Ground-state bootstrap of a double well coupled to two harmonic modes

On the whole of ℝ³, with ħ = 1, H = ½(p_x² + p_y² + p_z²) + V and
  V = 0.5(x² − 2)² − 0.5x + 2(y − x/2)² + 0.25z² + x²z².
Bound the ground energy E₀ on both sides.

Bounds, including derived ones, are rounded outwards (lower ones down, upper ones up). Widths and growth factors come from the printed numbers, and keep two significant digits.

Expanded, V = 0.5x⁴ + x²z² − 1.5x² − 2xy + 2y² + 0.25z² − 0.5x + 2. The ground state is invariant under z → −z. The partial derivatives of V are
  V_x = 2x³ + 2xz² − 3x − 2y − 0.5
  V_y = −2x + 4y
  V_z = 2x²z + 0.5z
Stationarity, ⟨[H, O]⟩ = 0, gives
  O = xp_x: ⟨p_x²⟩ = 2⟨x⁴⟩ + 2⟨x²z²⟩ − 3⟨x²⟩ − 2⟨xy⟩ − 0.5⟨x⟩
  O = yp_y: ⟨p_y²⟩ = −2⟨xy⟩ + 4⟨y²⟩
  O = zp_z: ⟨p_z²⟩ = 2⟨x²z²⟩ + 0.5⟨z²⟩
  O = p_x: 2⟨x³⟩ + 2⟨xz²⟩ − 3⟨x⟩ − 2⟨y⟩ − 0.5 = 0
  O = p_y: −2⟨x⟩ + 4⟨y⟩ = 0
So E₀ = ⟨ε⟩, with ε = 1.5x⁴ + 3x²z² − 3x² − 4xy + 4y² + 0.5z² − 0.75x + 2.

Every state has ⟨O†O⟩ ≥ 0, and the ground state also has ⟨O†[H, O]⟩ ≥ 0, as O cannot lower its energy. For O = ∂_x + W, with a polynomial W, these are ⟨P⟩ ≥ 0 and ⟨N⟩ ≥ 0, where
  P = xV_x + W² − W_x, N = ½V_xx − 2WV_x + 0.5|∇W|², and likewise in the other variables.

From below:
  O = ∂_x − 0.9 + 0.6x − 0.8y + 0.4x²: P₁ = 2.16x⁴ + 2x²z² + 0.48x³ − 0.64x²y − 3.36x² − 2.96xy + 0.64y² − 2.38x + 1.44y + 0.21
  O = ∂_y − 0.4 − 0.8x + 1.8y + 0.2x²: P₂ = 0.04x⁴ − 0.32x³ + 0.72x²y + 0.48x² − 4.88xy + 7.24y² + 0.64x − 1.44y − 1.64
  O = ∂_z + 0.7z + 0.2xz: P₃ = 2.04x²z² + 0.28xz² + 0.99z² − 0.2x − 0.7
  ε − 0.5P₁ − 0.5P₂ − 0.5P₃ = 0.4x⁴ + 0.98x²z² − 0.08x³ − 0.04x²y − 0.14xz² − 1.56x² − 0.08xy + 0.06y² + 0.005z² + 0.22x + 3.065
This equals 1.4 + 0.005(−14xz + z)² + vᵀGv, where the positive pivots of G's Gaussian elimination show that it is a sum of squares:
  v = (y, x², x, 1), G = [0.06, −0.02, −0.04, 0; −0.02, 0.4, −0.04, −0.8; −0.04, −0.04, 0.04, 0.11; 0, −0.8, 0.11, 1.665], pivots ≈ 0.060, 0.39, 0.0061, 0.038
Hence E₀ ≥ 1.4.

Give weight 1 to x and z and weight 2 to y and each momentum. Both conditions, for all O up to a total weight, and stationarity, for products of two such O, form a semidefinite program in the moments. Its least and greatest ⟨H⟩ bound E₀, and its duals are checked exactly. The width between the bounds is relative to the zero-point energy, E₀ − min V ≈ 3.38.

constraints | free moments | lower | upper | width | seconds
⟨V⟩ with position moments only | 13 | −0.7221 | none | — | 0.03
weight 2, without ⟨O†[H, O]⟩ ≥ 0 | 11 | 1.50 | none | — | 0.05
weight 2 (10 operators) | 14 | 1.50 | 3.81 | 0.68 | 0.07
weight 3 (22 operators) | 39 | 2.599 | 3.54 | 0.28 | 0.2
weight 4 (49 operators) | 78 | 2.653328 | 2.6557 | 7.0×10⁻⁴ | 2
weight 5 (91 operators) | 163 | 2.6533833 | 2.6533940 | 3.2×10⁻⁶ | 18
weight 6 (168 operators) | 268 | 2.65338503 | 2.65338505 | 5.9×10⁻⁹ | 200

Trial states give E₀ ≤ 2.741 (Hartree product) and E₀ ≤ 2.65338505 (24 oscillator states a variable). The bootstrap's upper bound passes the first at weight 4.

With constraints left out at weight 4, each bound's distance from the opposite end of the best interval, [2.65338503, 2.65338505], grows by the factor in brackets:

restriction | lower | upper
no O above weight 2 mixes variables | 2.610 (×760) | 3.51 (×370)
⟨O†[H, O]⟩ ≥ 0 only to weight 3, stationarity kept | 2.624 (×520) | 3.53 (×380)
⟨O†O⟩ only to weight 3 | 2.6521 (×23) | 2.99 (×150)
no O of weight 4 acts on x | 2.619 (×600) | 3.40 (×320)
no O of weight 4 acts on y | 2.6523 (×19) | 2.79 (×59)

The same constraints bound other means. The further columns are uncertified.

mean of | certified at weight 4 | a loose optimum at weight 2, without ⟨O†[H, O]⟩ ≥ 0 | Hartree product state
x | [1.0943, 1.1011] | 0.053 | 1.16
y | [0.5471, 0.5506] | 0.026 | 0.58
x² | [1.4915, 1.4957] | 2.02 | 1.56
y² | [0.5831, 0.5846] | 0.68 | 0.59
z² | [0.2922, 0.2936] | 0.70 | 0.26
xy | [0.6830, 0.6856] | 0.91 | 0.67
y²z² | [0.15916, 0.15944] | not fixed | 0.15
x²z² | [0.3735, 0.3747] | 0.0019 | 0.41
x⁴ | [3.388, 3.401] | 4.10 | 3.51

O = z − 0.4xz − 0.1yz + 0.06x²z + 0.04z³ has zero mean, ⟨O[H, O]⟩ ≤ 0.2337 and ⟨O²⟩ ≥ 0.1426, so E₁ − E₀ ≤ 1.639 (diagonalization gives 0.975). The variance of y is at least 0.279, so the dipole sum rule makes its polarizability at least 4 × 0.279² ≥ 0.311. The harmonic approximation min V + ½Σω, with min V ≈ −0.722 and ω ≈ 1.84, 2.20, 3.26, gives 2.928, which is provably too high.